Certifying the spin gap of p-terphenyl in the Pariser–Parr–Pople model

The molecule is C₁₈H₁₄, with the SMILES c1ccc(-c2ccc(-c3ccccc3)cc2)cc1. Its 18 carbons, numbered in that order, have one π orbital each, and the 20 bonds are 1–2–…–14, 15–16, 17–18, 1–18, 4–17, 5–16, 8–15 and 9–14. The Hamiltonian is H = −t Σ hᵢⱼ + U Σ nᵢ↑nᵢ↓ + Σ Vᵢⱼ(nᵢ − 1)(nⱼ − 1), where hᵢⱼ = Σσ (c†ᵢσ cⱼσ + h.c.) hops along a bond. Here t = 2.4 eV and U = 11.13 eV. The geometry is idealized as flat, with bonds of 1.4 Å, regular rings and radial bonds from the rings; 3–4–5–6 and 7–8–9–14 are trans. The last sum has each pair of atoms once. At r Å apart, Vᵢⱼ is the Mataga–Nishimoto form U/(1 + Ur/14.4) rounded to 0.01 eV, which at the shortest distances gives 5.35 eV at 1.40 Å, 3.87 eV at 2.425 Å and 3.52 eV at 2.80 Å.

For 18 π electrons in this finite lattice model, E(M) is the lowest energy with Sᶻ = M, that is, with total spin at least M. Is the ground state a singlet, and by what margin?

Bounds are rounded outwards (lower ones down, upper ones up). Gaps and percentages come from the rounded numbers.

The Hückel levels are ±5.635, ±5.169, ±4.428, ±3.472, ±2.400 (four times) and ±1.422 eV, so 18 free electrons close a shell below a gap of 2.844 eV. Atoms 1, 3, 5, 7, 9, 11, 13, 15 and 17 form one sublattice, against nine in the other, so Ovchinnikov's rule suggests S = 0.

Free electrons have −59.45 eV at M = 0 and −56.61 eV at M = 1. With the interaction, matrix-product states of bond dimension 200 give E(0) ≤ −36.785 eV and E(1) ≤ −34.666 eV.

The trial states suggest Δ = E(1) − E(0) ≈ 2.119 eV, but a positive lower bound on Δ needs a lower bound on E(1) above −36.785 eV. We minimize ⟨H⟩ over moments for which ⟨A†B⟩ is a positive semidefinite matrix, and verify the dual solution in interval arithmetic. The sector enters as ⟨A†Z⟩ = 0 for Z = Σnᵢ − 18 and, for M = 1, the total Sᶻ − 1. Moments are averaged over particle–hole conjugation and the four permutations of the atoms that preserve H. Rung 0 draws A and B from 1, cᵢσ, nᵢ, nᵢ↑nᵢ↓, cᵢ↑cᵢ↓ and the spins Sᵢ, and each later rung adds a family, all together with adjoints, spin-rotated images and i ↔ j.

rung | added | moments | seconds | E(0) ≥ | E(1) ≥ | Δ ≥ | Δ ≤
0 | – | 225 and 384 | 0.4 | −59.454 | −56.609 | −19.824 | 24.788
1 | nᵢ↓cᵢ↑ on the 18 atoms | 291 and 516 | 0.5 | −43.019 | −41.639 | −4.854 | 8.353
2 | c†ᵢσ cⱼσ′ and cᵢσ cⱼσ′ on the 20 bonds | 679 and 1381 | 4.7 | −39.750 | −38.210 | −1.425 | 5.084
3 | Sᶻᵢcⱼ↑ + S⁻ᵢcⱼ↓ on the 20 bonds | 935 and 1888 | 8.3 | −38.481 | −36.993 | −0.208 | 3.815
4 | nᵢcⱼ↑ on the 20 bonds | 1356 and 2730 | 28 | −38.118 | −36.589 | 0.196 | 3.452
5 | c†ⱼ↓cᵢ↑cᵢ↓ on the 20 bonds | 1942 and 3902 | 61 | −37.907 | −36.393 | 0.392 | 3.241

Rung 4 is the first to prove Δ > 0, and the last bracket is 134% as wide as the expected gap. So the ground state is a singlet, as the sublattice count suggested, and these bounds put every other spin at least 0.392 eV higher. The differences of each rung's two lower bounds, 1.380, 1.540, 1.488, 1.529 and 1.514 eV from rung 1 on, are only estimates. At rung 3, a rotation-invariant mixture with only ⟨S²⟩ ≥ 2 has 935 moments and gives E(1) ≥ −38.481 eV, a loss of 1.488 eV.

Some uncertified moments at rung 5, beside the symmetry-averaged trial states', are:

moment | M = 0, optimum | M = 0, trial | M = 1, optimum | M = 1, trial
⟨Sᶻ₁⟩ | 0.000 | 0.000 | 0.083 | 0.099
⟨Sᶻ₂⟩ | 0.000 | 0.000 | 0.020 | −0.016
⟨Sᶻ₃⟩ | 0.000 | 0.000 | 0.077 | 0.084
⟨Sᶻ₄⟩ | 0.000 | 0.000 | 0.035 | 0.015
⟨Sᶻ₅⟩ | 0.000 | 0.000 | 0.081 | 0.137
⟨Sᶻ₆⟩ | 0.000 | 0.000 | 0.053 | 0.056
⟨h₁₂⟩ | 1.204 | 1.213 | 1.122 | 1.127
⟨h₂₃⟩ | 1.230 | 1.233 | 1.205 | 1.255
⟨h₃₄⟩ | 1.125 | 1.159 | 1.006 | 0.976
⟨h₄₅⟩ | 0.738 | 0.631 | 0.886 | 0.917
⟨h₅₆⟩ | 1.113 | 1.151 | 0.968 | 0.850
⟨h₆₇⟩ | 1.256 | 1.246 | 1.262 | 1.326

For the plain Hubbard model on the same graph, in units of t, the first rungs give these lower bounds on Δ.

model | E(0) ≤ | E(1) ≤ | difference | rung 1 | rung 2 | rung 3
Hubbard, U = 1t | −20.562 | −19.469 | 1.093 | 0.666 | 0.692 | 0.897
Hubbard, U = 2t | −16.946 | −15.996 | 0.950 | −0.101 | −0.031 | 0.485
Hubbard, U = 4t | −11.573 | −10.992 | 0.581 | −1.254 | −1.175 | −0.240